Bound states of a tree with twelve attractive vertices and two leads

The wires are AB, AC, BE, CD, DG, EF, GH, HI, HK, IJ, IL, KM, KN of length 1. Half-infinite leads start at H and K. A continuous ψ has the energy ∫ψ′² + Σαψ(vertex)², with α = −3/2 at B, D, E, F, G, K and L; α = −1 at I and N; α = −1/2 at A, C and J; α = 0 at H and M. Count the levels λ = −κ² below the continuum, and bound them.

Bounds on λ and κ are rounded outwards (lower ones down, upper ones up), and for the supersolution κ coth κℓ is rounded down and κ/sinh κℓ up. Percentages and factors come from the printed bounds, and are rounded up.

For given vertex values, named after the vertices, the least energy is approached with ψ linear on the wires and nearly constant on the leads:

3A²/2 + B²/2 + 3C²/2 + D²/2 + E²/2 − F²/2 + G²/2 + 3H² + 2I² + J²/2 + 3K²/2 − L²/2 + M² − 2AB − 2AC − 2BE − 2CD − 2DG − 2EF − 2GH − 2HI − 2HK − 2IJ − 2IL − 2KM − 2KN
= −(1/2)(F + 2E)² + (5/2)(E − 2B/5)² + (1/10)(B − 10A)² − (17/2)(A + 2C/17)² + (55/34)(C − 34D/55)² − (13/110)(D + 110G/13)² + (233/26)(G − 26H/233)² + (1/2)(J − 2I)² − (1/2)(L + 2I)² + 2(I − H/2)² + (1113/466)(H − 466K/1113)² + (M − K)² + (181/2226)(K − 2226N/181)² − (2226/181)N².

With five negative squares, there are exactly five negative levels.

Cutting every wire at its midpoint lowers all levels, and forcing ψ = 0 at a vertex's neighbours raises the lowest. Either way, each attractive vertex is left at the centre of a star, whose κ solves one equation.

vertex | cut star | pinned star
A, C | κ[2 tanh(κ/2)] = 1/2, κ ≤ 0.723 | unbound: Σ1/ℓ = 2 ≥ 1/2
B, D, E, G | κ[2 tanh(κ/2)] = 3/2, κ ≤ 1.307 | unbound: Σ1/ℓ = 2 ≥ 3/2
F, L | κ[tanh(κ/2)] = 3/2, κ ≤ 1.981 | κ[coth(κ)] = 3/2, κ ≥ 1.28
I | κ[3 tanh(κ/2)] = 1, κ ≤ 0.84 | unbound: Σ1/ℓ = 3 ≥ 1
J | κ[tanh(κ/2)] = 1/2, κ ≤ 1.044 | unbound: Σ1/ℓ = 1 ≥ 1/2
K | κ[1 + 3 tanh(κ/2)] = 3/2, κ ≤ 0.732 | unbound: Σ1/ℓ = 3 ≥ 3/2
N | κ[tanh(κ/2)] = 1, κ ≤ 1.544 | unbound: Σ1/ℓ = 1 ≥ 1

So −3.93 ≤ λ₁ ≤ −1.63.

For given vertex values, the least energy plus κ²∫ψ² is a quadratic form. Its matrix Q has the diagonal α + κ×(leads) + Σκ coth κℓ and the off-diagonals −κ/sinh κℓ. At κ = 1.63, (κ coth κℓ, κ/sinh κℓ) is (1.760, 0.665) for ℓ = 1. Rounded down and applied to (1, 3, 1, 1, 8, 21, 1, 1, 1, 1, 1, 3, 1, 1), Q gives

A: 3.020×1 − 0.665×(3 + 1) = 0.36
B: 2.020×3 − 0.665×(1 + 8) = 0.075
C: 3.020×1 − 0.665×(1 + 1) = 1.69
D: 2.020×1 − 0.665×(1 + 1) = 0.69
E: 2.020×8 − 0.665×(3 + 21) = 0.2
F: 0.260×21 − 0.665×8 = 0.14
G: 2.020×1 − 0.665×(1 + 1) = 0.69
H: 6.910×1 − 0.665×(1 + 1 + 1) = 4.915
I: 4.280×1 − 0.665×(1 + 1 + 3) = 0.955
J: 1.260×1 − 0.665×1 = 0.595
K: 5.410×1 − 0.665×(1 + 1 + 1) = 3.415
L: 0.260×3 − 0.665×1 = 0.115
M: 1.760×1 − 0.665×1 = 1.095
N: 0.760×1 − 0.665×1 = 0.095

Such a positive vector with no negative row (a supersolution) makes Q positive semidefinite, so λ₁ ≥ −2.6569. In general Q has one negative pivot for each level below −κ². Take the pivots from A to N.

At κ = 1.621 they are 3.01, 1.86, 2.85, 1.85, 1.77, 0.00082, 1.76, 6.63, 4.19, 1.15, 5.31, 0.137, 1.67, 0.665, and at 1.62 the negative one is F's −0.00052, so −2.6277 ≤ λ₁ ≤ −2.6244.
At κ = 1.487 they are 2.79, 1.61, 2.59, 1.60, 1.48, −0.192, 1.48, 6.09, 3.86, 1.02, 4.84, 0.00039, 1.53, 0.518, and at 1.486 the negative ones are F's −0.19 and L's −0.00064, so −2.2112 ≤ λ₂ ≤ −2.2081.
At κ = 1.026 they are 2.16, 0.827, 1.69, 0.737, 0.190, −3.91, 0.182, 1.09, 2.33, 0.523, 2.57, −0.708, 1.07, 0.012, and at 1.025 the negative ones are F's −4.0, L's −0.76 and N's −0.0028, so −1.0527 ≤ λ₃ ≤ −1.0506.
At κ = 0.951 they are 2.07, 0.709, 1.53, 0.580, −0.216, 3.24, −0.258, 7.69, 2.76, 0.514, 3.20, −0.629, 1.05, 0.00056, and at 0.95 the negative ones are E's −0.22, G's −0.27, L's −0.63 and N's −0.00066, so −0.9045 ≤ λ₄ ≤ −0.9025.
At κ = 0.694 they are 1.81, 0.340, 0.686, −0.434, 2.78, −0.651, 0.206, 0.011, −75.3, 0.667, 3.84, −0.562, 1.02, 0.0070, and at 0.693 the negative ones are D's −0.44, F's −0.66, H's −0.27, L's −0.67 and N's −0.081, so −0.4817 ≤ λ₅ ≤ −0.4802.

Against those upper bounds, κ² of the deepest cut stars overstates the binding energies by at most 50%, 78%, a factor of 2.3, 90% and a factor of 3.6, and the supersolution, with κ set just above the numerical ground state's, overstates the first by at most 1.3%.